The order of the levels of a sum of two powers

In the continuum in three dimensions, H = −∇² + V(r) (ħ = 1, mass ½), with V(r) = r² − 1/r^(3/2). A level's label starts with its number of radial nodes plus one. In what order do the lowest levels come, and how short a proof does each step have?

Bounds are rounded outwards (lower ones down, upper ones up), and each staircase's heights away from the curve that it bounds, sometimes with an extra margin. Gaps between levels come from the printed numbers.

At a fixed energy ε, w = √r times the radial function obeys w″ = Qw in the variable ln r, with Q = (ℓ + ½)² + r²(V − ε). By Sturm's theorem its zeros count the sector's levels below ε, and raising Q can only remove zeros. So a staircase above Q can prove that one level is below ε, and a staircase below Q that the next is above. The table lists consecutive levels from a validated integration, with the running number of states, not counting spin. It then gives the uncertified kinetic energy, the gap to the next level, between the middles of their intervals and relative to the lower one's kinetic energy, a separating ε, and the fewest steps found for the two staircases, with at most 60 each and round radii.

level | E between | states | ⟨T⟩ | gap | ε | steps
1s | 1.063 and 1.064 | 1 | 3.02 | 106% | 3 | 6 + 3
1p | 4.266 and 4.267 | 4 | 2.82 | 44% | 4.6 | 19 + 13
2s | 5.518 and 5.519 | 5 | 4.35 | 23% | 6.2 | 27 + 14
1d | 6.503 and 6.504 | 10 | 3.70 | 49% | 7.1 | 11 + 8
2p | 8.330 and 8.331 | 13 | 4.78 | 5.9% | – | none found
1f | 8.614 and 8.615 | 20 | 4.65 | 23% | 8.9 | 21 + 32
3s | 9.690 and 9.691 | 21 | 6.19 | 14% | 10.3 | 46 + 51
2d | 10.532 and 10.533 | 26 | 5.68 | 2.6% | – | none found
1g | 10.680 and 10.681 | 35 | 5.62 | – | – | –

Two of these pairs of staircases are written out below. On a step of height ±k², let a be k times its length in ln r. Then y = w′/w becomes k(y + k tanh a)/(k + y tanh a) for +k², and k(y − k tan a)/(k + y tan a) for −k². A finite first step starts w at y = k, and the last step adds a zero if it's entered with y < −k. A wall is an infinitely high step, which starts w at zero or ends the count. Each row gives the radius where a step ends, its height (proved in interval arithmetic), a, the new y and the zeros so far. The proof itself uses unrounded a and y.

For 1p < 4.6, Q = 2.25 − √r − 4.6r² + r⁴, and a staircase above Q must give at least one zero:
r | height | a | y | zeros
0.3 | 2.26 | – | 1.503 | 0
0.47 | 1.3 | 0.5119 | 1.259 | 0
0.6 | 0.6 | 0.1892 | 1.076 | 0
0.7 | −0.05 | 0.03447 | 0.9166 | 0
0.8 | −0.6 | 0.1034 | 0.7447 | 0
0.89 | −1.17 | 0.1153 | 0.5737 | 0
0.99 | −1.7 | 0.1388 | 0.3688 | 0
1.1 | −2.29 | 0.1594 | 0.1207 | 0
1.2 | −2.9 | 0.1482 | −0.1321 | 0
1.35 | −3.39 | 0.2169 | −0.5464 | 0
1.7 | −3.97 | 0.4593 | −1.772 | 0
1.85 | −3.13 | 0.1496 | −2.401 | 0
2 | −1.56 | 0.09737 | −3.107 | 0
2.15 | 0.89 | 0.06823 | −3.923 | 0
2.3 | 4.39 | 0.1413 | −4.922 | 0
2.5 | 10.99 | 0.2764 | −6.718 | 0
2.8 | 25.98 | 0.5776 | −12.96 | 0
3.6 | 108.7 | 2.620 | 11.50 | 1
∞ | wall | – | – | 1

For 2s > 4.6, Q = 0.25 − √r − 4.6r² + r⁴, and a staircase below Q must give at most one zero:
r | height | a | y | zeros
0.0215 | 0.1 | – | 0.3162 | 0
0.062 | −0.02 | 0.1498 | 0.2205 | 0
0.115 | −0.15 | 0.2393 | 0.1106 | 0
0.175 | −0.31 | 0.2338 | −0.02095 | 0
0.235 | −0.49 | 0.2064 | −0.1685 | 0
0.31 | −0.74 | 0.2383 | −0.3963 | 0
0.41 | −1.14 | 0.2985 | −0.8184 | 0
0.53 | −1.7 | 0.3347 | −1.627 | 0
0.7 | −2.61 | 0.4495 | −4.680 | 0
2.05 | −6.28 | 2.693 | −1.828 | 1
2.35 | −2.86 | 0.2310 | −2.985 | 1
2.75 | 3.81 | 0.3068 | −4.411 | 1
∞ | 20.99 | – | k ≈ 4.581 | 1

For 1d < 7.1, Q = 6.25 − √r − 7.1r² + r⁴, and a staircase above Q must give at least one zero:
r | height | a | y | zeros
0.73 | 6.26 | – | 2.502 | 0
1 | 1.9 | 0.4338 | 1.760 | 0
1.2 | −0.84 | 0.1671 | 1.213 | 0
1.4 | −2.99 | 0.2666 | 0.6215 | 0
1.6 | −5 | 0.2986 | −0.06147 | 0
2.15 | −6.63 | 0.7608 | −2.571 | 0
2.4 | −3.01 | 0.1908 | −4.072 | 0
2.65 | 4.08 | 0.2002 | −6.104 | 0
3 | 21.62 | 0.5768 | −11.62 | 0
3.8 | 110.3 | 2.483 | 13.86 | 1
∞ | wall | – | – | 1

For 2p > 7.1, Q = 2.25 − √r − 7.1r² + r⁴, and a staircase below Q must give at most one zero:
r | height | a | y | zeros
0.4 | 0.5 | – | 0.7071 | 0
0.58 | −0.8 | 0.3323 | 0.3130 | 0
0.75 | −2.3 | 0.3898 | −0.2859 | 0
0.91 | −3.9 | 0.3819 | −1.146 | 0
1.15 | −6.5 | 0.5968 | −4.142 | 0
2.55 | −11.8 | 2.735 | −1.755 | 1
3 | −3.3 | 0.2952 | −3.267 | 1
∞ | 17.6 | – | k ≈ 4.195 | 1